Particular solutions in a notched heptagon

The vertices are A(0, 0), B(4, 0), C(7, 3), D(5, 6), E(2, 1), F(4, 6) and G(0, 3), anticlockwise. Enclose the lowest eigenvalues of the continuum −∇² with hard walls.

Bounds are rounded outwards (lower ones down, upper ones up), and the relative error ε is rounded up.

In polar coordinates about a corner, with θ = 0 on the next side and continuous across the polygon, write [ν] = J_ν(1.26r) sin νθ. If ν is a multiple of 180°/angle, this vanishes on both adjacent sides. The sum u of the terms below solves −∇²u = 1.26²u exactly, and is fitted to be small on the walls. Every fit starts from an accurate finite-element estimate of the level.

corner | angle | terms | r, θ at (4.5, 2.5) | value there
A | 90° | 0.48[2] − 0.1[4] | 5.148, 29.1° | −0.1499
B | 135° | 0.27[4/3] + 0.31[8/3] | 2.550, 33.7° | 0.2012
C | 101.31° | 0.71[1.777] + 0.13[3.553] | 2.550, 67.6° | 0.2654
D | 64.65° | −0.91[2.784] | 3.536, 22.8° | −0.3384
E | 350.84° | 0.06[0.513] + 0.69[1.026] + 0.35[1.539] − 0.21[2.052] + 0.5[2.565] − 1.1[3.078] + 0.79[3.591] | 2.915, 322.8° | 1.0095
F | 31.33° | −1.3[5.746] | 3.536, 61.3° | 0.0185
G | 126.87° | −0.02[1.419] + 0.08[2.838] | 4.528, 83.7° | −0.0042

side | u at its midpoint, corner by corner | proved bound on its size along the side
AB | −0.053 + 0.045 − 0.176 + 0.138 + 0.033 = −0.013 | 0.060
BC | −0.078 − 0.112 + 0.484 − 0.280 + 0.013 = 0.027 | 0.037
CD | 0.117 − 0.057 − 0.117 + 0.025 + 0.021 = −0.011 | 0.095
DE | −0.135 + 0.060 + 0.108 + 0.026 − 0.033 = 0.026 | 0.047
EF | −0.084 + 0.006 − 0.050 + 0.147 − 0.037 = −0.018 | 0.052
FG | −0.066 − 0.082 − 0.200 + 0.396 − 0.052 = −0.004 | 0.032
GA | −0.0845 + 0.1577 − 0.1538 + 0.4935 − 0.4158 = −0.0029 | 0.017

On the disc of radius 1.35 about (4.5, 2.5), the angular mean of u is 1.002 J₀(1.26r), whose square integrates to 1.002²π×1.35²(J₀² + J₁²), with J₀ = 0.397 and J₁ = 0.578 at the rim. So ‖u‖ ≥ 1.68. Then ε = (wall maximum)√area/‖u‖ ≤ 0.095√26/1.68 ≤ 0.29, and Moler–Payne puts a level between 1.26²/(1 ± ε), in [1.23, 2.24]. It is λ₁, since finite elements prove λ₂ ≥ 2.41. Longer sums, with the wavenumber refitted, give:

terms | relative error ε | lower | upper | time
24 | 0.083 | 1.51 | 1.79 | 0.4 s
32 | 0.0078 | 1.629 | 1.656 | 0.5 s
40 | 0.0041 | 1.635 | 1.650 | 0.6 s
48 | 0.00065 | 1.6414 | 1.6436 | 0.8 s

With one corner left out and all 40 terms placed at the others, ε is useless without E (ν = 0.513), 0.044 without B (ν = 4/3), 0.012 without C (ν = 1.777), 0.0044 without A (ν = 2), 0.0026 without F (ν = 5.746), 0.0025 without D (ν = 2.784) and 0.0015 without G (ν = 1.419).

Higher levels are enclosed in the same way, and numbered by finite-element bounds on their neighbours.

level | the one before ≤ | the next ≥ | ε, 48 terms | enclosure
2 | 1.65 | 2.71 | 0.0044 | 2.441 to 2.463
3 | 2.46 | 3.99 | 0.0024 | 2.744 to 2.758
4 | 2.76 | 4.27 | 0.0085 | 4.075 to 4.146